Can H₈⁷⁺ as a piece of the simple cubic lattice hold together at any size?

Nuclei 1–8, each of charge 1, are fixed at (0,1,0), (1,0,0), (1,0,1), (1,1,0), (1,1,1), (2,0,0), (2,0,1) and (2,1,1), in units of a. An electron in ℝ³, at distances r₁, …, r₈ from them, has H = −½Δ − 1/r₁ − … − 1/r₈ in atomic units. Does its ground energy E(a), plus the nuclear repulsion, ever fall below hydrogen's −0.5? If the charges are multiplied by t, below which t* does some size fall under the scaled atom's −0.5t²?

Bounds are rounded outwards (lower ones down, upper ones up), with coefficients of −1/a² rounded up and sizes after "up to" rounded down. The gap comes from the printed bounds.

The point group Cs makes the sites within {2,5} and {6,8} equivalent. The repulsion is u/a with u = 10/1 + 11/1.41 + 4/1.73 + 2/2.24 + 1/2.45, which with exact distances is between 21.3 and 21.4. So H₈⁷⁺ can be bound only where B = a(−0.5 − E) exceeds u.

Large a. For any vector field F, ‖∇ψ + Fψ‖² ≥ 0 shows that E is above the least value of W = potential + ½div F − ½F². Take F radial, of size Z(1 − r²/(0.5a)²), within 0.5a of each nucleus Z, and zero elsewhere. There the other charges Z′, at distances xa, attract by at most Φ/a + Gr/a², with Φ = Σ Z′/x and G = Σ Z′/(x(x − 0.5)). So W ≥ −Z²/2 − Φ/a − Gr/a² + (Z²r²/2 − 2Zr)/(0.5a)². Minimizing over r leaves −Z²/2 − Φ/a − (2 + 0.25G/Z)²/(0.5a²). Outside, W is harmonic, and it jumps up on leaving a sphere, so it is no lower. With exact distances and Φ and G rounded up, E is above the least of these:
site 1: Φ = 1/1 + 2/1.41 + 1/1.73 + 2/2.24 + 1/2.45 ≈ 4.3 and G = 1/(1×0.5) + 2/(1.41×0.914) + 1/(1.73×1.23) + 2/(2.24×1.74) + 1/(2.45×1.95) ≈ 4.75, giving −0.5 − 4.3/a − 20.4/a²;
site 2: Φ = 3/1 + 3/1.41 + 1/1.73 ≈ 5.7 and G = 3/(1×0.5) + 3/(1.41×0.914) + 1/(1.73×1.23) ≈ 8.79, giving −0.5 − 5.7/a − 35.3/a²;
site 3: Φ = 3/1 + 3/1.41 + 1/1.73 ≈ 5.7 and G = 3/(1×0.5) + 3/(1.41×0.914) + 1/(1.73×1.23) ≈ 8.79, giving −0.5 − 5.7/a − 35.3/a²;
site 4: Φ = 3/1 + 3/1.41 + 1/1.73 ≈ 5.7 and G = 3/(1×0.5) + 3/(1.41×0.914) + 1/(1.73×1.23) ≈ 8.79, giving −0.5 − 5.7/a − 35.3/a²;
site 6: Φ = 2/1 + 3/1.41 + 1/1.73 + 1/2.24 ≈ 5.15 and G = 2/(1×0.5) + 3/(1.41×0.914) + 1/(1.73×1.23) + 1/(2.24×1.74) ≈ 7.05, giving −0.5 − 5.15/a − 28.4/a²;
site 7: Φ = 3/1 + 2/1.41 + 1/1.73 + 1/2.45 ≈ 5.4 and G = 3/(1×0.5) + 2/(1.41×0.914) + 1/(1.73×1.23) + 1/(2.45×1.95) ≈ 8.23, giving −0.5 − 5.4/a − 33/a².

Small a. E rises with a (Lieb–Simon) from the united atom's −32, so B ≤ u up to a = 21.3/31.5 ≥ 0.67. Birman–Schwinger floors carry that on. They keep 2 shells of Sturmians a site, and overstate the attraction by giving all later shells the next one's strength, 1/3:
E(0.67) ≥ −9.35 covers a ≤ 21.3/8.85, so up to 2.4.
From 2.4 on, the large-a formula gives B ≤ 20.5 ≤ 21.3. So no size of this H₈⁷⁺ is bound. With 1 shell the steps only get to 2.1. It takes one step with 2 shells (20 ms) and one step with 3 shells (30 ms).

Charges times t, at size a/t, have t² times the energy and t³ times the repulsion, so t* = sup B/u. (Below it the cluster beats one atom and bare nuclei, though it may still break up in other ways.) The floors below use 8 shells, or where starred Neumann bracketing with a sphere around each nucleus. Between rows E rises, and a²E lies above its chord, being a minimum of functions linear in a. That gives a ceiling on B throughout the stretch from the row before. The last column, from Gaussians, is uncertified.
a | E ≥ | B ≤ | B ≤, throughout | B ≈
0.5 | −11.14 | 5.32 | 5.57 | 5.31
1 | −6.713 | 6.22 | 6.22 | 6.21
1.5 | −4.848 | 6.53 | 6.53 | 6.51
2 | −3.812 | 6.63 | 6.63 | 6.61
2.5 | −3.153 | 6.64 | 6.65 | 6.61
3 | −2.699 | 6.60 | 6.64 | 6.55
4 | −2.125 | 6.50 | 6.60 | 6.37
5 | −1.813 | 6.57 | 6.58 | 6.16
6 | −1.671 | 7.03 | 7.03 | 5.98
8 | −1.592 | 8.74 | 8.74 | 5.78
10 | −1.378* | 8.78 | 8.82 | 5.73
12 | −1.196* | 8.36 | 8.78 | 5.71
Beyond 12, the large-a formula gives B ≤ 8.65. At a = 2 a Sturmian trial function has E ≤ −3.791, so B reaches 6.58. The ceiling 8.82 comes from 8 ≤ a ≤ 10, where B is really about 5.73, so most of the slack there is in the floors. So 6.58/21.4 ≤ t* ≤ 8.82/21.3, or t* is in [0.307, 0.415], a gap of 35% of the lower end.